TE gap above band 5 of a hexagonal photonic crystal of round holes, with plane group p6mm

Light in the plane of an infinite crystal obeys −∇·(∇H/ε) = (2πν)² H, for the field perpendicular to the plane, where ν is 1 over the vacuum wavelength. The cell is spanned by two unit vectors 120° apart. With centres in fractional coordinates, ε = 1 in discs of radius 0.25 centred at (1/3, 2/3) and (2/3, 1/3); and ε = 12 elsewhere. Bound max ν₅(k) and min ν₆(k) over the Brillouin zone.

Bounds, including that on |k|, are rounded outwards (lower ones down, upper ones up). So are the percentages that bound gap/midgap, which come from the printed bounds on ν.

Wave vectors are listed in the reciprocal basis, so exp(2πi G·r) is periodic for integers G = (h, j), and |G|² = (4/3)[h² + hj + j²]. The discs fill f = 2×π×0.25²/(√3/2) ≈ 0.4534 of the cell. So 1/ε has mean 0.4990 and Fourier coefficients (11/12) × f F S, where F = 2J₁(x)/x at x = 2π|G| × radius, and S is the mean of exp(−2πi G·r) over the centres. These are the first few, with each entry calculated from unrounded values:

G | G² | x | F | S | coefficient
(1, 0) | 4/3 | 1.81 | 0.641 | −0.5 | −0.1333
(1, 1) | 4 | 3.14 | 0.181 | 1 | 0.0753
(2, 0) | 16/3 | 3.63 | 0.046 | −0.5 | −0.0096
(2, 1) | 28/3 | 4.80 | −0.124 | −0.5 | 0.0258
(3, 0) | 12 | 5.44 | −0.126 | 1 | −0.0526
(2, 2) | 16 | 6.28 | −0.068 | 1 | −0.0281
(3, 1) | 52/3 | 6.54 | −0.044 | −0.5 | 0.0091

Write [g] for a function's matrix in the kept plane waves. Ritz's method, with [1/ε], gives upper bounds. By Cauchy–Schwarz, multiplication by a positive g is at least the operator that is [1/g]⁻¹ on those waves and 0 on the rest. Apply that to g = 1/ε − 1/c, with a constant c > 12. The omitted waves then decouple and see ε = c. So replacing [1/ε] by 1/c + [1/g]⁻¹ gives lower bounds, so long as each omitted wave has |k + G|² ≥ cν².

Symmetry and time reversal leave 1/12 of the zone, a triangle with corners Γ = (0, 0), M = (1/2, 0) and K = (1/3, 1/3). There |k| ≤ 0.667, so c = (least omitted |G| − 0.667)²/0.7², rounded down, serves up to ν = 0.7. The usual inverse rule, [ε]⁻¹, is the limit c → ∞, which has no such guarantee. Where a coarse search puts the edges:

waves | next G² | c | ν₅ at M | ν₆ at Γ | ν₆ by the inverse rule | time
19 | 28/3 | 11.6 | ≤ 0.712, no lower bound | ≤ 0.793, no lower bound | 0.609 | 4 ms
61 | 76/3 | 38.9 | [0.535, 0.588] | [0.603, 0.680] | 0.611 | 11 ms
199 | 76 | 132 | [0.540, 0.564] | [0.612, 0.646] | 0.614 | 52 ms
595 | 676/3 | 419 | [0.541, 0.553] | [0.614, 0.633] | 0.615 | 0.5 s

With 595 waves, the symmetry points and corners have:

k | vacuum ν² | ν₅ | ν₆
Γ | 0, 4/3 (×6) | [0.473, 0.486] | [0.614, 0.633]
M | 1/3 (×2), 1 (×2), 7/3 (×4) | [0.541, 0.553] | [0.630, 0.648]
K | 4/9 (×3), 16/9 (×3) | [0.515, 0.529] | [0.656, 0.673]

The quadratic form is convex in k. So on a triangle, the top Ritz value in the centre's five lowest states is greatest at a corner, and bounds ν₅ from above. Five triangles give ν₅ ≤ 0.567:

corners | its ν there
Γ, (1/4, 0), (1/6, 1/6) | 0.517, 0.520, 0.523
(1/6, 1/6), (1/3, 1/12), K | 0.526, 0.544, 0.555
(1/4, 0), (1/3, 1/12), (1/6, 1/6) | 0.521, 0.543, 0.518
(1/4, 0), M, (1/3, 1/12) | 0.526, 0.567, 0.541
(1/3, 1/12), M, K | 0.548, 0.563, 0.548

For ν₆, take the lower-bound form, replace it by its tangent in k at the centre, and add a large penalty, of rank five, on its own five lowest states there. The least eigenvalue is then at most ν₆², and concave in k, so it's least at a corner. Five triangles give ν₆ ≥ 0.608:

corners | its ν there
Γ, (1/8, 0), (1/12, 1/12) | 0.608, 0.616, 0.616
(1/12, 1/12), (1/4, 0), (1/6, 1/6) | 0.615, 0.618, 0.623
(1/8, 0), (1/4, 0), (1/12, 1/12) | 0.616, 0.620, 0.614
(1/6, 1/6), M, K | 0.616, 0.617, 0.637
(1/4, 0), M, (1/6, 1/6) | 0.619, 0.623, 0.618

Now bisect the worst cell repeatedly, each half keeping its parent's bound if that is better.

triangles | max ν₅ ≤ | min ν₆ ≥ | gap/midgap ≥ | time
1 + 1 | 0.590 | 0.541 | not proved | 0.3 s
5 + 5 | 0.567 | 0.608 | 6.9% | 1.5 s
20 + 20 | 0.553 | 0.614 | 10.4% | 6.4 s

So 0.553 < ν < 0.614 has no TE mode. Conversely ν₅ ≥ 0.541 at M and ν₆ ≤ 0.633 at Γ, which encloses both edges and limits the ratio to 15.7%. Before rounding, the cutoff's uncertainty in those two levels makes up nearly all of the enclosures' combined width. Those two Ritz states hold 95% and 79% of their electric energy where ε = 12.

TM modes fill this gap: band 7 runs from below 0.536 at M to above 0.623 at Γ and band 9 runs from below 0.606 at K to above 0.683 at M.

With 301 waves and other sizes:

radius | max ν₅ | min ν₆
0.22 | [0.508, 0.521] | [0.556, 0.580]
0.24 | [0.528, 0.544] | [0.593, 0.620]
0.26 | [0.554, 0.575] | [0.633, 0.660]
0.28 | [0.579, 0.705] | [0.675, 0.705]

Raising ε anywhere lowers every frequency, so 0.575 < ν < 0.593 stays free of TE modes even if each radius errs independently by up to 0.01.